3 bosons with linear and harmonic forces in 2D

In the 2D continuum (ħ = 1), 3 bosons have H = Σ pᵢ²/2 + Σ (rᵢⱼ + rᵢⱼ²/10), with 3 pairs. Bound the lowest energy E at zero total momentum.

Final and intermediate bounds are rounded outwards (lower ones down, upper ones up), with their coefficients rounded in the safe direction. Gaps come from the printed numbers.

1. Hall and Post's identity. At zero total momentum Σ pᵢ² = Σ (pᵢ − pⱼ)²/3, so H is 2/3 of a sum over pairs of h = −∇² + 3r/2 + 0.15r².

2. A Coulomb envelope. Positive powers of r are convex in 1/r, so they lie above their tangents, and −∇² − g/r ≥ −g²/(2ℓ + 1)² at angular momentum ℓ.
Touching at r = 0.67, h ≥ −∇² + 2.212005 − 0.7635789/r ≥ 2.212005 − 0.7635789²/1 ≥ 1.6289.
So E ≥ 2·1.6289 ≥ 3.257.

3. Local energies. If φu > 0 and Q = r(h − ε)(φu)/φ ≥ 0, then h ≥ ε at that angular momentum, by Barta's inequality. The polynomial u is the series solution of Q = 0, cut off and rounded down.
ε = 2.31, φ = exp(−1.1r − 0.15r²): Q = −ru″ − (1 − 2.2r − 0.6r²)u′ + (1.1 − 2.92r + 0.84r² + 0.06r³)u.
Then u = 1 + 1.1r gives Q ≥ 0.71r − 1.712r² + 0.984r³ + 0.066r⁴ ≥ r(r − 0.805)²(1.090 + 0.066r), term by term.
ε = 2.41, φ = exp(−1.5r − 0.15r²): Q = −ru″ − (1 − 3r − 0.6r²)u′ + (1.5 − 4.06r + 0.6r² + 0.06r³)u.
Then u = 1 + 1.5r + 0.67r² gives Q ≥ 0.01r + 0.435r² − 0.957r³ + 0.492r⁴ + 0.0402r⁵ ≥ r²(r − 0.879)²(0.5626 + 0.0402r), term by term.
ε = 2.441, φ = exp(−1.8r − 0.15r²): Q = −ru″ − (1 − 3.6r − 0.6r²)u′ + (1.8 − 5.081r + 0.42r² + 0.06r³)u.
Then u = 1 + 1.8r + 1.159r² + 0.3094r³ gives Q ≥ 0.003r + 0.0006r² + 0.21636r³ − 0.42037r⁴ + 0.19948r⁵ + 0.018564r⁶ ≥ r³(r − 0.94)²(0.234 + 0.018564r), term by term.
ε = 2.453, φ = exp(−2.1r − 0.15r²): Q = −ru″ − (1 − 4.2r − 0.6r²)u′ + (2.1 − 6.263r + 0.24r² + 0.06r³)u.
Then u = 1 + 2.1r + 1.741r² + 0.7364r³ + 0.1608r⁴ gives Q ≥ 0.003r + 0.0006r² + 0.001597r³ + 0.29640r⁴ − 0.33998r⁵ + 0.082776r⁶ + 0.009648r⁷ ≥ r⁴(r − 1.61)²(0.1138 + 0.009648r), term by term.
The first polynomial gives E ≥ 2·2.31 = 4.62, and the last E ≥ 2·2.453 = 4.906.

4. A trial state. With all 3 in exp(−r²/2), the relative motion has the oscillator energy 2, half of it kinetic, and Σ⟨rᵢⱼ⟩ = 3·√(π/2) ≤ 3.7600 and Σ⟨rᵢⱼ²⟩ = 3·2 = 6.

5. The upper bound. Stretching that state by t gives ⟨H⟩ ≤ 1/t² + 3.76t + 0.6t². At t = 0.75, E ≤ 4.936.

Result: 4.906 ≤ E ≤ 4.936. Relative to the trial state's kinetic energy, 1/0.75² ≈ 1.78, the gaps are 94.3% (Coulomb envelope), 17.8% (first polynomial) and 1.7% (last polynomial). The pair's numerical solution, which guided each ε, would give 4.923 (uncertified).

Second case. 3 bosons have H = Σ pᵢ²/2 + Σ (rᵢⱼ + rᵢⱼ²), with 3 pairs.

1. Hall and Post's identity. At zero total momentum Σ pᵢ² = Σ (pᵢ − pⱼ)²/3, so H is 2/3 of a sum over pairs of h = −∇² + 3r/2 + 3r²/2.

2. A Coulomb envelope.
Touching at r = 0.54, h ≥ −∇² + 2.9322 − 0.909792/r ≥ 2.9322 − 0.909792²/1 ≥ 2.1044.
So E ≥ 2·2.1044 ≥ 4.208.

3. Local energies.
ε = 3.43, φ = exp(−r − 0.48r²): Q = −ru″ − (1 − 2r − 1.92r²)u′ + (1 − 2.51r − 0.42r² + 0.5784r³)u.
Then u = 1 + r gives Q ≥ 0.49r − 1.01r² + 0.158r³ + 0.578r⁴ ≥ r(r − 0.68)²(0.944 + 0.578r), term by term.
ε = 3.54, φ = exp(−1.4r − 0.48r²): Q = −ru″ − (1 − 2.8r − 1.92r²)u′ + (1.4 − 3.58r − 1.188r² + 0.5784r³)u.
Then u = 1 + 1.4r + 0.575r² gives Q ≥ 0.513r² − 0.9353r³ + 0.1266r⁴ + 0.3325r⁵ ≥ r²(r − 0.850)²(0.6918 + 0.3325r), term by term.
ε = 3.568, φ = exp(−1.7r − 0.48r²): Q = −ru″ − (1 − 3.4r − 1.92r²)u′ + (1.7 − 4.538r − 1.764r² + 0.5784r³)u.
Then u = 1 + 1.7r + 1.033r² + 0.2851r³ gives Q ≥ 0.25125r³ − 0.49054r⁴ + 0.094570r⁵ + 0.16490r⁶ ≥ r³(r − 0.823)²(0.3659 + 0.16490r), term by term.
The first polynomial gives E ≥ 2·3.43 = 6.86, and the last E ≥ 2·3.568 = 7.136.

4. A trial state. As in the last case.

5. The upper bound. Stretching that state by t gives ⟨H⟩ ≤ 1/t² + 3.76t + 6t². At t = 0.57, E ≤ 7.171.

Result: 7.136 ≤ E ≤ 7.171. Relative to the trial state's kinetic energy, 1/0.57² ≈ 3.08, the gaps are 96.2% (Coulomb envelope), 10.1% (first polynomial) and 1.1% (last polynomial). The pair's numerical solution would give 7.166 (uncertified).